A particle on two fused pentagons with four leads

A particle hops with amplitude −1 along the bonds 1–2, 1–5, 1–8, 2–3, 3–4, 4–5, 5–6, 6–7, 7–8, and along semi-infinite chains: one at site 2, one at site 6, one at site 7 and one at site 8. The graph's sites have energies ε, and the chains' sites 0. Is the bottom of the spectrum, E₀, a bound state below the band edge −2?
  (a) ε = (1, 1, 2, 1, 2, 1, 0, 1)
  (b) ε = (0, 0, 0, 0, 1, 0, 0, 0)
  (c) ε = (1, 1, 1, 0, 1, −1, −1, 0)
  (d) ε = (0, 0, −1, 1, −1, −1, 0, 0)

Bounds are rounded outwards (lower ones down, upper ones up). Percentages come from the rounded numbers as printed.

(a) No hopping is positive, so for any positive ψ, H minus the ratios Hψ/ψ is a sum of squares. The least ratio is therefore a lower bound, even if ψ is not normalizable. Let ψ change by a factor x with each step out along a chain, where the ratio is then −x − 1/x. With x = 9/11 and ψ = (9, 5, 2, 3, 7, 14, 24, 15), Hψ on the graph is
  9 − 5 − 7 − 15 = −18, 5 − 9 − 2 − 45/11 = −111/11, 4 − 5 − 3 = −4, 3 − 2 − 7 = −6, 14 − 9 − 3 − 14 = −12, 14 − 7 − 24 − 126/11 = −313/11, −14 − 15 − 216/11 = −535/11, 15 − 9 − 24 − 135/11 = −333/11
The least ratio is −313/154 there and −202/99 outside, so E₀ ≥ −202/99 ≥ −2.0405.

For an upper bound, take x = 5/6 and ψ = (3, 2, 1, 1, 2, 5, 8, 5). A chain at site i has the amplitudes ψᵢx, ψᵢx², …, which add ψᵢ²x²/(1 − x²) to the squared norm and −2ψᵢ²x/(1 − x²) to the energy. Over the chains Σψᵢ² = 118, so ⟨H⟩ = [−2(6 + 6 + 15 + 2 + 1 + 2 + 10 + 40 + 40) + 9 + 4 + 2 + 1 + 8 + 25 + 25 − 118·(60/11)]/[133 + 118·(25/11)] = −8950/4413 ≤ −2.0280. As that is below −2, the particle binds.

Hence −2.0405 ≤ E₀ ≤ −2.0280, a gap of 45% of the trial state's binding energy (2.028 − 2 = 0.028). Numerically (uncertified) E₀ ≈ −2.0307, so the lower bound has 78% of the slack.

(b) With x = 1/2 and ψ = (27, 21, 14, 13, 18, 22, 25, 27), Hψ is
  −21 − 18 − 27 = −66, −27 − 14 − 21/2 = −103/2, −21 − 13 = −34, −14 − 18 = −32, 18 − 27 − 13 − 22 = −44, −18 − 25 − 11 = −54, −22 − 27 − 25/2 = −123/2, −27 − 25 − 27/2 = −131/2
The least ratio is −32/13 there and −5/2 outside, so E₀ ≥ −5/2 = −2.5.

For an upper bound, take x = 1/2 and ψ = (6, 5, 3, 3, 4, 5, 6, 6). Over the chains Σψᵢ² = 122, so ⟨H⟩ = [−2(30 + 24 + 36 + 15 + 9 + 12 + 20 + 30 + 36) + 16 − 122·(4/3)]/[192 + 122·(1/3)] = −856/349 ≤ −2.4527. As that is below −2, the particle binds.

Hence −2.5 ≤ E₀ ≤ −2.4527, a gap of 10% of the trial state's binding energy (2.4527 − 2 = 0.4527). Numerically E₀ ≈ −2.4553, so the lower bound has 95% of the slack.

(c) With x = 5/12 and ψ = (8, 4, 3, 5, 11, 28, 30, 16), Hψ is
  8 − 4 − 11 − 16 = −23, 4 − 8 − 3 − 5/3 = −26/3, 3 − 4 − 5 = −6, −3 − 11 = −14, 11 − 8 − 5 − 28 = −30, −28 − 11 − 30 − 35/3 = −242/3, −30 − 28 − 16 − 25/2 = −173/2, −8 − 30 − 20/3 = −134/3
The least ratio is −173/60 there and −169/60 outside, so E₀ ≥ −173/60 ≥ −2.8834.

For an upper bound, take x = 2/5 and ψ = (2, 1, 1, 1, 3, 8, 8, 4). Over the chains Σψᵢ² = 145, so ⟨H⟩ = [−2(2 + 6 + 8 + 1 + 1 + 3 + 24 + 64 + 32) + 4 + 1 + 1 + 9 − 64 − 64 − 145·(20/21)]/[160 + 145·(4/21)] = −2239/788 ≤ −2.8413. As that is below −2, the particle binds.

Hence −2.8834 ≤ E₀ ≤ −2.8413, a gap of 5.0% of the trial state's binding energy (2.8413 − 2 = 0.8413). Numerically E₀ ≈ −2.8506, so the lower bound has 78% of the slack.

(d) With x = 2/5 and ψ = (11, 7, 7, 6, 17, 17, 10, 9), Hψ is
  −7 − 17 − 9 = −33, −11 − 7 − 14/5 = −104/5, −7 − 7 − 6 = −20, 6 − 7 − 17 = −18, −17 − 11 − 6 − 17 = −51, −17 − 17 − 10 − 34/5 = −254/5, −17 − 9 − 4 = −30, −11 − 10 − 18/5 = −123/5
The least ratio is −3 there and −29/10 outside, so E₀ ≥ −3.

For an upper bound, take x = 2/5 and ψ = (5, 3, 3, 3, 8, 8, 5, 4). Over the chains Σψᵢ² = 114, so ⟨H⟩ = [−2(15 + 40 + 20 + 9 + 9 + 24 + 64 + 40 + 20) − 9 + 9 − 64 − 64 − 114·(20/21)]/[221 + 114·(4/21)] = −5030/1699 ≤ −2.9605. As that is below −2, the particle binds.

Hence −3 ≤ E₀ ≤ −2.9605, a gap of 4.1% of the trial state's binding energy (2.9605 − 2 = 0.9605). Numerically E₀ ≈ −2.9637, so the lower bound has 92% of the slack.